Quenched free energy of a disordered frustrated Ising chain

Ising spins ± sit on an infinite chain. A step adds a spin, with weight x if it equals the last one, times y if it differs from the one before that. Steps are independently of type A with (x, y) = (4, 3) or B with (x, y) = (3, 2), with probabilities 4/5 and 1/5. Bound γ = lim ⟨ln Z⟩/N = −βf per step.

Bounds are rounded outwards (lower ones down, upper ones up), as are the least and greatest ratios below. Gaps come from the printed numbers.

The state is the last two spins, equal or not. From the old state (row) to the new (column), the transfer matrices are A = [4 3; 12 1] and B = [3 2; 6 1].

By Jensen, averaging Z itself bounds γ from above: (4/5)A + (1/5)B = [19 14; 54 5]/5 has the characteristic polynomial 25λ² − 120λ − 661 and top eigenvalue (12 + √805)/5 ≈ 8.0745, so γ ≤ 2.0888. Multiplying each type's matrix by some c > 0 only adds ⟨ln c⟩ to γ, but can improve this annealed bound (Morita). Annealing shifts the types' frequencies to 0.861 and 0.139, and c = (2, 3) counters that. It gives [41 30; 114 11]/5, with eigenvalue (26 + 27√5)/5 ≈ 17.2748, and subtracting (4/5) ln 2 + (1/5) ln 3 leaves γ ≤ 2.0751. Such weights on runs of 2, 3 and 4 steps give 2.0749406, 2.0749404 and 2.0749404. From below, ln Z is convex in the entries' logarithms, so each entry may be replaced by its geometric mean: [3.77635 2.76632; 10.4466 1] has eigenvalue 7.9403, and γ ≥ 2.0719.

End the product of matrices with the column e = (2, 3), which doesn't change γ. A step M after the k steps W multiplies Z by a weighted mean of the ratios of WMe's components to We's, whatever came earlier. So the mean logarithms of the least and greatest ratio bound γ.
k = 0: Ae = (17, 27): 17/2 to 9; Be = (12, 15): 5 to 6. So (4/5) ln(17/2) + (1/5) ln 5 ≤ γ ≤ (4/5) ln 9 + (1/5) ln 6, or 2.033 ≤ γ ≤ 2.117.
k = 1: AAe = (149, 231): 77/9 to 149/17; ABe = (93, 159): 93/17 to 53/9; BAe = (105, 129): 43/5 to 35/4; BBe = (66, 87): 11/2 to 29/5. So (16/25) ln(77/9) + (4/25) ln(93/17) + (4/25) ln(43/5) + (1/25) ln(11/2) ≤ γ ≤ (16/25) ln(149/17) + (4/25) ln(53/9) + (4/25) ln(35/4) + (1/25) ln(29/5), or 2.058 ≤ γ ≤ 2.091.
k = 2: AAAe = (1289, 2019): 8.651 to 673/77; AABe = (849, 1275): 425/77 to 849/149; ABAe = (807, 1389): 269/31 to 463/53; ABBe = (525, 879): 293/53 to 175/31; BAAe = (909, 1125): 303/35 to 375/43; BABe = (597, 717): 239/43 to 199/35; BBAe = (573, 759): 191/22 to 253/29; BBBe = (372, 483): 161/29 to 62/11. The unrounded ratios give 2.068 ≤ γ ≤ 2.082.
k = 3: AAAAe = (11213, 17487): 8.661 to 8.699; AAABe = (7221, 11463): 5.602 to 5.678; AABAe = (7395, 11073): 8.684 to 8.711; AABBe = (4737, 7179): 5.579 to 5.631; ABAAe = (7011, 12033): 8.663 to 8.688; ABABe = (4539, 7881): 5.624 to 5.674; ABBAe = (4569, 7635): 8.686 to 8.703; ABBBe = (2937, 4947): 979/175 to 5.628; BAAAe = (7905, 9753): 8.669 to 8.697; BAABe = (5097, 6369): 5.607 to 5.662; BABAe = (5199, 6231): 8.690 to 8.709; BABBe = (3333, 4029): 5.582 to 5.620; BBAAe = (4977, 6579): 8.667 to 8.686; BBABe = (3225, 4299): 5.628 to 5.665; BBBAe = (3237, 4197): 8.689 to 8.702; BBBBe = (2082, 2715): 347/62 to 905/161. The unrounded ratios give 2.0723 ≤ γ ≤ 2.0774.

Gaps are relative to the plain annealed bound's excess over the last row's midpoint, 0.0139.
k | sequences | γ ≥ | γ ≤ | gap | time
3 | 16 | 2.0723 | 2.0774 | 37% | <0.01 s
4 | 32 | 2.0739 | 2.0760 | 15% | <0.01 s
5 | 64 | 2.07453 | 2.07533 | 5.8% | <0.01 s
6 | 128 | 2.07478 | 2.07511 | 2.4% | <0.01 s
7 | 256 | 2.07487 | 2.07501 | 1.0% | <0.01 s
8 | 512 | 2.074916 | 2.074966 | 0.36% | <0.01 s
10 | 2,048 | 2.0749366 | 2.0749444 | 0.056% | 0.01 s
12 | 8,192 | 2.0749397 | 2.0749410 | 0.0094% | 0.05 s
14 | 32,768 | 2.07494026 | 2.07494047 | 0.0015% | 0.2 s

The periodic chain AABAA = [19932 8093; 30324 11839] grows at 2.0751 per step, above γ. Long pure stretches, with eigenvalues (5 + 3√17)/2 and 2 + √13, give 2.0740, below γ.